Lower bounds from spin-reflection positivity for an acyclic C₁₂H₁₄ non-Kekulé diradical in the Hubbard model

The molecule is C₁₂H₁₄, with the SMILES [CH2]C(=C)C([CH2])=C(C=C)C=CC=C. Its 12 carbons, numbered in that order, have one π orbital each, and the 11 bonds are 1–2–3, 4–5, 6–7–8, 9–10–11–12, 2–4, 4–6 and 6–9. The Hamiltonian is H = −t Σ hᵢⱼ + U Σ nᵢ↑nᵢ↓, where hᵢⱼ = Σσ (c†ᵢσ cⱼσ + h.c.) hops along a bond. Here t = 1 and U = 4, so energies are in units of t.

E(M) is the lowest energy of this finite lattice model with 12 π electrons and Sᶻ = M, that is, with total spin at least M. We certify these energies and the spin gap.

Bounds are rounded outwards (lower ones down, upper ones up), unless marked ≈. Differences and percentages come from the printed numbers, and errors marked < are rounded up.

Atoms 1, 3, 4, 7, 9 and 11 form one sublattice, against six in the other, and we start from half the difference, M = 0. Exchange particles and holes for the down spins, with a sign on one sublattice. A state becomes a 924×924 matrix W, indexed by the occupations a of six up electrons and b of six down holes. H acts as L(W) = TW + WT + D∘W, where T is the spinless hopping, ∘ multiplies entries, and D(a, b) = 24 − 4a·b. The cross term is minus a Gram matrix.

Replacing a Hermitian W by |W| can't raise that term and changes no other, so some lowest state has W₀ ⪰ 0 (Lieb). If W ≻ 0 and L(W) ⪰ eW, then E(0) tr(W₀W) = tr(W₀L(W)) ≥ e tr(W₀W). This matrix form of Barta's bound needs only 924×924 factorizations for 853,776 amplitudes. The Hückel levels are ±2.208, ±1.705, ±1.414, ±0.861, ±0.690 and 0 (twice). W = 1 has L(W) = 2T, so the lowest six give e ≈ 2×(−6.878) = −13.756. The best determinant found gives −5.10434 and a converged Lanczos vector −6.26993. Errors below are measured from the latter, as shares of the correlation energy between the two, 1.16559.

The matrix exp(−βT) is a projected spin-density-wave state, and multiplying its entries by exp(−gD), a Gutzwiller factor, keeps it positive. With tr W² = 1 and δ = 10⁻⁷ added to the diagonal, the largest e and the Rayleigh quotient bracket E(0) (a dash is below −100):

β | g = 0 | g = 0.05 | g = 0.1 | g = 0.2 | g = 0.3
0.3 | [−8.2, −4.6] | [−8.9, −4.2] | [−9.6, −3.7] | [−10.7, −2.7] | [−11.6, −1.9]
0.5 | [−19, −5.38] | [−7.4, −5.34] | [−7.9, −5.0] | [−9.3, −4.0] | [−10.5, −3.0]
0.7 | [−55, −5.2] | [−17, −5.64] | [−7.12, −5.65] | [−8.3, −4.9] | [−9.7, −3.8]
1.5 | [–, −3.6] | [−53, −4.9] | [−20, −5.70] | [−8.3, −6.01] | [−8.5, −5.2]
3 | [–, −2.7] | [−71, −4.1] | [−33, −5.1] | [−15.8, −5.93] | [−12.2, −5.41]
10 | [–, −2.4] | [−94, −3.9] | [−61, −4.9] | [−56, −5.80] | [−55, −5.37]

The best lower bound here, at β = 0.7 and g = 0.1, errs by 73%, and the best upper bound, at β = 1.5 and g = 0.2, by 22%. Lanczos vectors grown from W = 1 needn't be positive, so δ is tuned for their lower bounds.

steps | least eigenvalue of W | δ | E(0) ≥ | error | E(0) ≤ | error
4 | −0.02 | 0.03 | −8.25 | 170% | −5.238 | 89%
8 | −0.008 | 0.03 | −8.29 | 173% | −6.088 | 16%
12 | −0.006 | 0.1 | −10.19 | 336% | −6.236 | 2.9%
16 | −0.002 | 0.03 | −10.06 | 325% | −6.2648 | 0.44%
24 | −8×10⁻⁵ | 0.001 | −7.74 | 126% | −6.26987 | 0.0051%
32 | −2×10⁻⁶ | 10⁻⁴ | −6.70 | 37% | −6.26993 | <0.0009%

After 102 Lanczos steps, W's eigenvalues begin 0.493, 0.493, 0.200, 0.200 and 0.182. With δ = 10⁻⁹ it proves −6.26995 ≤ E(0) ≤ −6.26993, in 15 s. Other sectors go the same way.

M | size of W | free electrons | E(M) ≥ | E(M) ≤ | E(M) − E(M − 1)
0 | 924 | −13.756 | −6.2700 | −6.2699 | –
1 | 792 | −13.756 | −6.2299 | −6.2298 | [0.0400, 0.0402]
2 | 495 | −12.376 | −5.6073 | −5.6071 | [0.6225, 0.6228]
3 | 220 | −10.654 | −4.8688 | −4.8687 | [0.7383, 0.7386]
4 | 66 | −7.826 | −3.5557 | −3.5556 | [1.3130, 1.3132]
5 | 12 | −4.416 | −2.0275 | −2.0274 | [1.5281, 1.5283]
6 | 1 | 0.000 | 0.0000 | 0.0000 | [2.0274, 2.0275]

So the ground state is a singlet, and the lowest state of higher spin is 0.0400 to 0.0402 above it, against 0.000 for free electrons.